Josephson array at offset charge 1/2 on the face-centred cubic lattice: moment bootstrap

On the infinite face-centred cubic lattice, each site has a phase θ and an integer charge n = −i∂/∂θ. A site has 12 neighbours. With ν = n − 1/2 and θ_ij = θ_i − θ_j,
H = ½ Σ ν_i² − (1/8) Σ_⟨ij⟩ cos θ_ij.
Bound the ground-state energy per site, e.

Bounds and proved ranges are rounded outwards (lower ends down, upper ends up). Gaps come from the rounded bounds.

A first lower bound is an uncertainty relation. Let C + iS = (1/8) Σ_j exp i(θ − θ_j) around a site, so that C² + S² ≤ 9/4. For A = ν − i(1/2)S, A†A ≥ 0 reads ν² ≥ ½C − ¼S². A site's energy is at least ½ν² − ½C ≥ (1/8)C² − ¼C − 9/32, so e ≥ −13/32. Using instead ν² ≥ 1/4 and C ≤ 3/2 gives −5/8.

Trial states give the upper bounds −0.1970 from a mean-field product with ⟨n⟩ = 0.50 and |⟨exp iθ⟩| = 0.74; −0.1985 from a product of clusters of 4 sites.

The bootstrap works with the moments of a large periodic lattice's ground state, which stays a ground state when averaged over the space group, complex conjugation, the global phase and (θ, ν) → (−θ, −ν). Let 1 be a neighbour of site 0, with a prime for another such neighbour, and average over the choices. Products are Weyl-ordered. Then
e = ½⟨ν²⟩ − ¾⟨cos(θ₀ − θ₁)⟩.
Minimizing this under constraints that the ground state obeys gives a lower bound. For any operators O, the matrix ⟨O†O′⟩ is positive (positivity), and ⟨[H, O]⟩ = 0 (stationarity). As no O can lower the energy, the matrix G(O, O′) = ½⟨O†[H, O′] + O′†[H, O]⟩ is positive too (stability). For example,
⟨[H, ν₀ exp i(θ₀ − θ₁)]⟩ = −1/16 − (11/16)⟨cos(θ₁ − θ₁′)⟩ − ⟨ν₀ν₁ cos(θ₀ − θ₁)⟩ + ⟨ν₀² cos(θ₀ − θ₁)⟩ + (1/16)⟨cos(2θ₀ − 2θ₁)⟩ + (11/16)⟨cos(2θ₀ − θ₁ − θ₁′)⟩ = 0
G(ν, ν) = ¾⟨cos(θ₀ − θ₁)⟩
G(exp(iθ), exp(iθ)) = 1/2
G(ν exp(iθ), ν exp(iθ)) = 1/8 + (3/2)⟨ν²⟩ + ¾⟨cos(θ₀ − θ₁)⟩
G(exp(iθ), ν exp(iθ)) = 1/4 + ⟨ν²⟩

The first rung is positivity for the operators 1, ν₀, and ν_j and exp ±iθ_0j for the 12 neighbours j of site 0. Later rungs add stationarity and stability, which grow with the moments in use, and these groups of operators (not counting any that the first rung has):
phases (13 operators): exp iθ within one step
doubles (24 operators): exp 2iθ_ij on bonds at site 0
kicks (74 operators): exp iθ_i times 1, ν_i, ν_j or exp iθ_ij on the same bonds
currents (48 operators): ν_i exp ±iθ_ij there
integers: ⟨O†N(N − 1)O′⟩ is positive for phase factors O, as N = n₀ or n₀ + n_j is a whole number
Each dual certificate is checked in interval arithmetic. Its residual is controlled by a priori bounds from ⟨ν²⟩ ≤ 1.8, which holds because e is at most the energy of n = 0.

Each row keeps the earlier constraints. Where there was a choice, the first column shows the gap that each candidate would leave, and the best was taken. Gaps to −0.1985 are relative to the best trial state's gain over the state n = 0, which is 1/8 + 0.1985 = 0.3235.
gap if added | added | moments | largest matrix | e ≥ | gap | seconds (other candidates excluded)
– | first rung | 14 | 38 | −0.3020 | 32% | 0.02
phases 32%, doubles 22%, kicks 15%, currents 15%, integers 32%, stationarity 32%, stability 32% | kicks | 44 | 74 | −0.2461 | 15% | 0.07
phases 15%, doubles 15%, currents 15%, integers 15%, stationarity 14%, stability 15% | stationarity | 44 | 74 | −0.2453 | 14% | 0.07
phases 14%, doubles 14%, currents 14%, integers 14%, stability 14% | currents | 58 | 86 | −0.2429 | 14% | 0.1
phases 14%, doubles 13%, integers 13%, stability 11% | stability | 258 | 86 | −0.2355 | 11% | 1
phases 11%, doubles 11%, integers 11% | integers | 335 | 86 | −0.2338 | 11% | 1
phases 11%, doubles 10% | doubles | 428 | 110 | −0.2319 | 10% | 2
– | phases | 428 | 110 | −0.2319 | 10% | 3
The last rung has 34 stationarity equations. Its gap is 13% without currents, 12% without stability, 11% without stationarity, 11% without integers, 11% without doubles and still 10% without kicks or without phases.

Some optimal moments of the first and last rungs follow. They are uncertified, and quantities at an optimum use their unrounded values. Extremizing a moment on the last rung, with the energy held below the best trial state's, proves a range for it. A dash marks a first-rung moment that isn't in e.
moment | first rung | last rung | proved range
⟨ν²⟩ | 0.31 | 0.44 | 0.37 to 0.57
⟨cos(θ₀ − θ₁)⟩ | 0.61 | 0.60 | 0.51 to 0.65
⟨ν₀ν₁⟩ | – | −0.03 | −0.07 to 0.05
⟨cos(2θ₀ − 2θ₁)⟩ | – | 0.13 | 0.05 to 0.17
At the last optimum, G(exp(iθ), ν exp(iθ))² ≤ G(exp(iθ), exp(iθ)) G(ν exp(iθ), ν exp(iθ)) reads 0.691² ≤ 0.500 × 1.24. In all, −0.2319 ≤ e ≤ −0.1985. Fitted to the last rung's moments, the operator A ≈ ν₀ − 0.13i Σ_j sin θ_0j + 0.013i Σ_j sin 2θ_0j has ⟨A†A⟩ = 0.0085 before rounding, against 0.44 for its first term alone, so its square is a nearly tight constraint.

With kicks, stationarity, currents, stability and integers added, at other Josephson couplings:
factor | e ≥ | trial state's e | ⟨ν²⟩
1/4 | 0.057 | 0.069 | 0.253 to 0.304
1/2 | −0.030 | −0.007 | 0.27 to 0.39
2 | −0.731 | −0.699 | 0.63 to 0.79
4 | −1.877 | −1.815 | 0.98 to 1.13